The order of the low levels of two electrons on three charges 5/4 (line with spacings R and 3R/2, R = 2.5 bohr)

Two electrons move in the continuum around fixed point charges: X(1), X(2) and X(3) lie on a line in that order, with spacings R and 3R/2, where R = 2.5. In atomic units Ĥ = h₁ + h₂ + 1/r₁₂, with h = −∇²/2 − (5/4)/r_X(1) − (5/4)/r_X(2) − (5/4)/r_X(3). Energies omit the Coulomb energy among the centres, (25/16)/2.5 + (25/16)/3.75 + (25/16)/6.25 ≈ 1.292. The point group is C∞v, of whose rotations about the z axis only multiples of 45° are used to sort the states. Levels are numbered 1¹Σ⁺, 2¹Σ⁺, … in each sector. How much of their order can be proved?

Bounds are rounded outwards (lower ones down, upper ones up). Gaps come from the printed numbers.

The states of h below −0.442 are counted by the eigenvalues above 1 of its Birman–Schwinger kernel. Expanding that in 1155 Sturmians, with a bound on the rest, shows that eigenvalue number 18 is at most 0.973, so there are only 17: 7×σ + 4×π + δ. Gaussian orbitals |i⟩ approximate those, and 5×σ + 3×π + δ more allow for correlation. Bounds on their residuals prove h ≥ Σ eᵢ|i⟩⟨i| − 0.442(1 − P), where P projects on all 30. These are the main ones used below, with their radius about the centre of charge, their mean inverse distance from each kind of centre (which shows where they sit) and their e:

orbital | √⟨r²⟩ | ⟨1/r_X(1)⟩ | ⟨1/r_X(2)⟩ | ⟨1/r_X(3)⟩ | e
1σ | 1.94 | 0.66 | 1.04 | 0.24 | −1.6713
2σ | 2.90 | 0.84 | 0.56 | 0.44 | −1.3793
3σ | 3.30 | 0.38 | 0.44 | 1.00 | −1.2982
1π | 2.99 | 0.35 | 0.44 | 0.23 | −0.8539
4σ | 3.4 | 0.27 | 0.45 | 0.39 | −0.7510

Without repulsion a configuration has its bare energy, the sum of its e. A state with an electron outside P is only known to lie above −1.6713 − 0.442 = −2.1133, a ceiling on every bound from these orbitals. Bazley's projection restores part of the repulsion: by Cauchy–Schwarz, 1/r₁₂ is at least the operator that is (Q r₁₂ Q)⁻¹ on a set Q of configurations and 0 elsewhere, so that replacement lowers every level. Here Q holds all 900 products, and the true Ĥ in the same space gives upper bounds (23 s). Each gap is relative to the level's distance below the one-electron ion at −1.671.

level | leading configuration (uncertified) | its bare energy | lower | upper | gap
1¹Σ⁺ | (1σ)² 62% | −1.6713 − 1.6713 = −3.3426 | −2.827 | −2.815 | 1.0%
1³Σ⁺ | 1σ 2σ 55% | −1.6713 − 1.3793 = −3.0506 | −2.778 | −2.775 | 0.27%
2¹Σ⁺ | 1σ 3σ 35% | −1.6713 − 1.2982 = −2.9695 | −2.741 | −2.733 | 0.75%
2³Σ⁺ | 1σ 3σ 57% | −1.6713 − 1.2982 = −2.9695 | −2.649 | −2.642 | 0.72%
3¹Σ⁺ | (2σ)² 47% | −1.3793 − 1.3793 = −2.7586 | −2.491 | −2.484 | 0.86%
3³Σ⁺ | 2σ 3σ 96% | −1.3793 − 1.2982 = −2.6775 | −2.463 | −2.460 | 0.38%
4¹Σ⁺ | 1σ 2σ 40% | −1.6713 − 1.3793 = −3.0506 | −2.385 | −2.349 | 5.3%
1³Π | 1σ 1π 85% | −1.6713 − 0.8539 = −2.5252 | −2.204 | −2.200 | 0.76%
1¹Π | 1σ 1π 69% | −1.6713 − 0.8539 = −2.5252 | −2.179 | −2.173 | 1.2%
5¹Σ⁺ | 2σ 3σ 30% | −1.3793 − 1.2982 = −2.6775 | −2.176 | −2.147 | 6.1%
4³Σ⁺ | 1σ 4σ 89% | −1.6713 − 0.7510 = −2.4223 | −2.144 | −2.132 | 2.6%

The same calculation puts every other level at −2.114 or above, so exactly 5·1 + 1·2 + 4·3 + 1·6 = 25 states lie lower, counting each level's spin and spatial degeneracy. The proved order is 1¹Σ⁺ < 1³Σ⁺ < 2¹Σ⁺ < 2³Σ⁺ < 3¹Σ⁺ < 3³Σ⁺ < 4¹Σ⁺ < 1³Π < {1¹Π, 5¹Σ⁺} < 4³Σ⁺, with overlapping enclosures in braces.

Separate Temple–Lehmann bounds with correlated Gaussians narrow 1¹Σ⁺ to [−2.817498, −2.817156], 1³Σ⁺ to [−2.775744, −2.775720], 2³Σ⁺ to [−2.643362, −2.643319], 3³Σ⁺ to [−2.460407, −2.460340] and 1³Π to [−2.201951, −2.201099].

Where one configuration makes up at least half of both a triplet and a singlet of the same symmetry, the best of these enclosures test Hund's rule. The means are those of the pure configuration in each spin:

configuration | levels | ⟨r₁₂⟩ | ⟨1/r₁₂⟩ | singlet − triplet | lower level
1σ 1π | 1³Π, 1¹Π | 3.23, 2.91 | 0.365, 0.446 | [0.022099, 0.028951] | triplet